A sum of squares for three coupled anharmonic coordinates

(a) A particle in three dimensions has H = −∇² + V with V = y⁴/2 + y²z²/2 + z⁴ + 2x² + 2xz + y² + 4z² (ħ²/2m = 1). E₀ is its lowest energy. Enclose E₀ between a sum of squares and a Gaussian.
(b) As in (a), with V = 4y⁴ + y²z²/2 + z⁴ + 2x² + 2xz + y² + 4z².
(c) As in (a), with V = 9y⁴ + y²z²/2 + z⁴ + 2x² + 2xz + y² + 4z².

Bounds are rounded outwards (lower ones down, upper ones up). Gaps and percentages come from the rounded numbers as printed.

(a) For any real vector field W, H = ΣAᵢ†Aᵢ + U with Aᵢ = ∂ᵢ + Wᵢ and U = V + div W − |W|². So E₀ ≥ min U.

W = (5x/4, 5y/4, 5z/4) has div W = 15/4 and |W|² = 25x²/16 + 25y²/16 + 25z²/16, so
  U = y⁴/2 + y²z²/2 + z⁴ + 7x²/16 + 2xz − 9y²/16 + 39z²/16 + 15/4
    = (1/2)(y² + z²/2 − 9/16)² + (7/8)(z² − 9/56)² + (7/16)(x + 16z/7)² + 5z²/7 + 1599/448
and E₀ ≥ 1599/448 > 3.569.

W = (x, 5y/4, 2z) has div W = 17/4 and |W|² = x² + 25y²/16 + 4z², so
  U = y⁴/2 + y²z²/2 + z⁴ + x² + 2xz − 9y²/16 + 17/4
    = (1/2)(y² + z²/2 − 9/16)² + (7/8)(z² − 23/56)² + (x + z)² + 1767/448
and E₀ ≥ 1767/448 > 3.944.

Upper bound. Let ψ² be Gaussian with covariance C = [[α, 0, κ], [0, β, 0], [κ, 0, δ]] and mean 0, so that its kinetic energy is tr C⁻¹/4. Here ⟨V⟩ = 3β²/2 + βδ/2 + 3δ² + 2α + 2κ + β + 4δ. With α = 1/3, β = 1/3, δ = 5/24 and κ = −1/24, E₀ ≤ (10/13 + 3/4 + 16/13) + (1/6 + 5/144 + 25/192 + 2/3 − 1/12 + 1/3 + 5/6) = 2783/576 < 4.832.

So 3.944 ≤ E₀ ≤ 4.832, a gap of 18% of the zero-point energy. Numerically (uncertified) E₀ ≈ 4.8108. On the same scale the lower bounds 3.569 and 3.944 miss it by 26% and 18%, and the upper by 0.44%.

(b) W = (5x/4, 5y/4, 5z/4) has div W = 15/4 and |W|² = 25x²/16 + 25y²/16 + 25z²/16, so
  U = 4y⁴ + y²z²/2 + z⁴ + 7x²/16 + 2xz − 9y²/16 + 39z²/16 + 15/4
    = 4(y² + z²/16 − 9/128)² + (63/64)(z² − 15/56)² + (7/16)(x + 16z/7)² + 5z²/7 + 3279/896
and E₀ ≥ 3279/896 > 3.659.

W = (x, 2y, 2z) has div W = 5 and |W|² = x² + 4y² + 4z², so
  U = 4y⁴ + y²z²/2 + z⁴ + x² + 2xz − 3y² + 5
    = 4(y² + z²/16 − 3/8)² + (63/64)(z² − 26/63)² + (x + z)² + 269/63
and E₀ ≥ 269/63 > 4.269.

W = (27x/20 + 11z/40, 17y/10, 11x/40 + 21z/10) has div W = 103/20 and |W|² = 3037x²/1600 + 759xz/400 + 289y²/100 + 7177z²/1600, so
  U = 4y⁴ + y²z²/2 + z⁴ + 163x²/1600 + 41xz/400 − 189y²/100 − 777z²/1600 + 103/20
    = 4(y² + z²/80 − 189/800)² + (1599/1600)(z² − 16/65)² + 2y²z²/5 + (163/1600)(x + 82z/163)² + 11z²/2608 + 404867/83200
and E₀ ≥ 404867/83200 > 4.866.

Upper bound. Here ⟨V⟩ = 12β² + βδ/2 + 3δ² + 2α + 2κ + β + 4δ. With α = 2/5, β = 1/5, δ = 1/5 and κ = −1/25, E₀ ≤ (125/196 + 5/4 + 125/98) + (12/25 + 1/50 + 3/25 + 4/5 − 2/25 + 1/5 + 4/5) = 13483/2450 < 5.504.

So 4.866 ≤ E₀ ≤ 5.504, a gap of 12% of the zero-point energy. Numerically (uncertified) E₀ ≈ 5.4569. On the same scale the lower bounds 3.659, 4.269 and 4.866 miss it by 33%, 22% and 11%, and the upper by 0.86%.

(c) W = (5x/4, 5y/4, 5z/4) has div W = 15/4 and |W|² = 25x²/16 + 25y²/16 + 25z²/16, so
  U = 9y⁴ + y²z²/2 + z⁴ + 7x²/16 + 2xz − 9y²/16 + 39z²/16 + 15/4
    = 9(y² − z²/12 − 1/32)² + (15/16)(z² − 13/40)² + 2y²z² + (7/16)(x + 16z/7)² + 5z²/7 + 2331/640
and E₀ ≥ 2331/640 > 3.64.

W = (x, 7y/3, 2z) has div W = 16/3 and |W|² = x² + 49y²/9 + 4z², so
  U = 9y⁴ + y²z²/2 + z⁴ + x² + 2xz − 40y²/9 + 16/3
    = 9(y² − 20/81)² + (z² − 1/2)² + y²z²/2 + (x + z)² + 13223/2916
and E₀ ≥ 13223/2916 > 4.53.

Upper bound. Here ⟨V⟩ = 27β² + βδ/2 + 3δ² + 2α + 2κ + β + 4δ. With α = 1/3, β = 1/6, δ = 1/4 and κ = −1/20, E₀ ≤ (75/97 + 3/2 + 100/97) + (3/4 + 1/48 + 3/16 + 2/3 − 1/10 + 1/6 + 1) = 69791/11640 < 6.00.

So 4.53 ≤ E₀ ≤ 6.00, a gap of 25% of the zero-point energy. Numerically (uncertified) E₀ ≈ 5.925. On the same scale the lower bounds 3.64 and 4.53 miss it by 39% and 24%, and the upper by 1.3%.